Does a stack of three dielectric layers reflect at every angle up to 90°?

An infinite stack of period 1 has thicknesses d = 0.3, 0.5 and 0.2 and permittivities ε = 16, 8 and 4. Let ν be the period over the vacuum wavelength, and λ = (2πν)². Light that has angle θ in vacuum obeys −(p u′)′ = λ w u, with p = 1 and w = ε − sin²θ for TE waves, or p = 1/ε and w = 1 − sin²θ/ε for TM waves. The first gap runs from ν₁ to ν₂. Is any frequency in it for both polarizations and all θ ≤ 90°?

Bounds are rounded outwards (lower ones down, upper ones up). Percentages come from the printed numbers.

As θ grows w falls, so by min–max every edge rises, and only ν₂ at 0° and ν₁ at 90° matter. At 0° the two polarizations have the same bands, so start there with TE. The edges are the two lowest antiperiodic eigenvalues λⱼ = 1/xⱼ, and by Hadamard's theorem the period's transfer matrix has (2 + tr T)/4 = Π(1 − λxⱼ). A layer with r = d/p, m = wd and φ² = λrm multiplies (u, pu′) by [[cos φ, r sin φ/φ], [−λm sin φ/φ, cos φ]]. The running product T is a power series with exact rational coefficients, shown here cut short and rounded:

through layer | r | m | T₁₁ | T₁₂ | T₂₁ | T₂₂
1 | 0.3 | 4.8 | 1 − 0.72λ + 0.0864λ² | 0.3 − 0.072λ | −4.8λ + 1.152λ² | 1 − 0.72λ + 0.0864λ²
2 | 0.5 | 4 | 1 − 4.12λ + 2.3491λ² | 0.8 − 0.89867λ | −8.8λ + 10.165λ² | 1 − 2.92λ + 1.6611λ²
3 | 0.2 | 0.8 | 1 − 5.96λ + 4.7597λ² | 1 − 1.552λ | −9.6λ + 14.187λ² | 1 − 3.64λ + 2.6317λ²

The full, unrounded product has
(2 + tr T)/4 ≈ 1 − 2.4 λ + 1.8478667 λ² − 0.56404267 λ³ + 0.091893121 λ⁴ − 0.0092974066 λ⁵ + …

The xⱼ are the Green's operator's eigenvalues, all positive, and Newton's identities give its traces sₙ = Σ xⱼⁿ:
s₁ = Σr Σm/4 = 1×9.6/4 = 2.4
s₂ ≈ 2.4 s₁ − 1.8478667 × 2 ≈ 2.0642666
s₃ ≈ 2.4 s₂ − 1.8478667 s₁ + 0.56404267 × 3 ≈ 2.2114878
s₄ ≈ 2.4 s₃ − 1.8478667 s₂ + 0.56404267 s₁ − 0.091893121 × 4 ≈ 2.4792111
s₅ ≈ 2.4 s₄ − 1.8478667 s₃ + 0.56404267 s₂ − 0.091893121 s₁ + 0.0092974066 × 5 ≈ 2.8538500

Since x₁ ≤ s₁, ν₁ ≥ 0.102 (Lyapunov, Krein). The ratio sₙ/sₙ₋₁ bounds x₁ from below, being a weighted mean of the xⱼ. Likewise the roots of (s₃ − xs₂)(s₅ − xs₄) = (s₄ − xs₃)² are Ritz values, and bound x₁ and x₂ from below. From these s₂ to s₅, x² − 1.798363x + 0.7256071 ≈ 0, so x₁ ≥ 1.1871 and x₂ ≥ 0.611. Each leaves less of s₅ for the other: x₁⁵ + x₂⁵ ≤ s₅, with x₂ ≤ x₁, gives x₁ ≤ 1.2260 and x₂ ≤ 0.870. The exact traces confirm all four. Without rounding, in terms of ν = 1/(2π√x), and ending at other traces, against a true gap of about 0.038423 (uncertified, from the roots of 2 + tr T):

last trace | ν₁ | ν₂ | share of the gap proved
1 | ≥ 0.102 | ≥ 0.145 | none
2 | [0.132, 0.172] | ≥ 0.157 | none
3 | [0.139, 0.154] | ≥ 0.159 | 13.0%
4 | [0.1420, 0.1496] | [0.162, 0.364] | 32.3%
5 | [0.1437, 0.1461] | [0.170, 0.204] | 62.2%
6 | [0.14450, 0.14479] | [0.1798, 0.1857] | 91.1%
7 | [0.144603, 0.144630] | [0.18252, 0.18339] | 98.6%
8 | [0.1446130, 0.1446153] | [0.18296, 0.18309] | 99.8%
9 | [0.1446138, 0.1446141] | [0.183026, 0.183044] | 99.97%

For TM at 90°:

through layer | r | m | T₁₁ | T₁₂ | T₂₁ | T₂₂
1 | 4.8 | 0.28125 | 1 − 0.675λ + 0.0759375λ² | 4.8 − 1.08λ | −0.28125λ + 0.063281λ² | 1 − 0.675λ + 0.0759375λ²
2 | 4 | 0.4375 | 1 − 2.675λ + 1.3754λ² | 8.8 − 9.1467λ | −0.71875λ + 0.73229λ² | 1 − 3.65λ + 1.8792λ²
3 | 0.8 | 0.15 | 1 − 3.31λ + 2.1339λ² | 9.6 − 12.611λ | −0.86875λ + 1.1797λ² | 1 − 5.03λ + 3.4972λ²

The full, unrounded product has
(2 + tr T)/4 ≈ 1 − 2.085 λ + 1.4077542 λ² − 0.37816583 λ³ + 0.054293696 λ⁴ − 0.0048438754 λ⁵ + …

s₁ = Σr Σm/4 = 9.6×0.86875/4 = 2.085
s₂ ≈ 2.085 s₁ − 1.4077542 × 2 ≈ 1.5317166
s₃ ≈ 2.085 s₂ − 1.4077542 s₁ + 0.37816583 × 3 ≈ 1.3929591
s₄ ≈ 2.085 s₃ − 1.4077542 s₂ + 0.37816583 s₁ − 0.054293696 × 4 ≈ 1.3193402
s₅ ≈ 2.085 s₄ − 1.4077542 s₃ + 0.37816583 s₂ − 0.054293696 s₁ + 0.0048438754 × 5 ≈ 1.2801402

From these s₂ to s₅, x² − 1.527878x + 0.5281204 ≈ 0, so x₁ ≥ 0.99948 and x₂ ≥ 0.528. Then x₁ ≤ 1.04382 and x₂ ≤ 0.777. The exact traces confirm all four. Without rounding, in terms of ν = 1/(2π√x), and ending at other traces, against a true gap of about 0.036229:

last trace | ν₁ | ν₂ | share of the gap proved
1 | ≥ 0.110 | ≥ 0.155 | none
2 | [0.143, 0.186] | ≥ 0.170 | none
3 | [0.150, 0.167] | ≥ 0.171 | 11.0%
4 | [0.1537, 0.1629] | [0.174, 0.410] | 30.6%
5 | [0.1557, 0.1592] | [0.180, 0.219] | 57.4%
6 | [0.15693, 0.15740] | [0.1897, 0.1965] | 89.2%
7 | [0.157102, 0.157147] | [0.19277, 0.19377] | 98.3%
8 | [0.1571186, 0.1571227] | [0.19326, 0.19341] | 99.7%
9 | [0.1571201, 0.1571206] | [0.193337, 0.193357] | 99.97%

So ν₁ at 90° lies in [0.1571201, 0.1571206] for TM, and nine traces likewise put it in [0.15097, 0.15098] for TE, against [0.183026, 0.183044] for ν₂ at 0°. Hence 0.1571206 < ν < 0.183026 is in the gap throughout, which is 67% of the gap proved at 0°.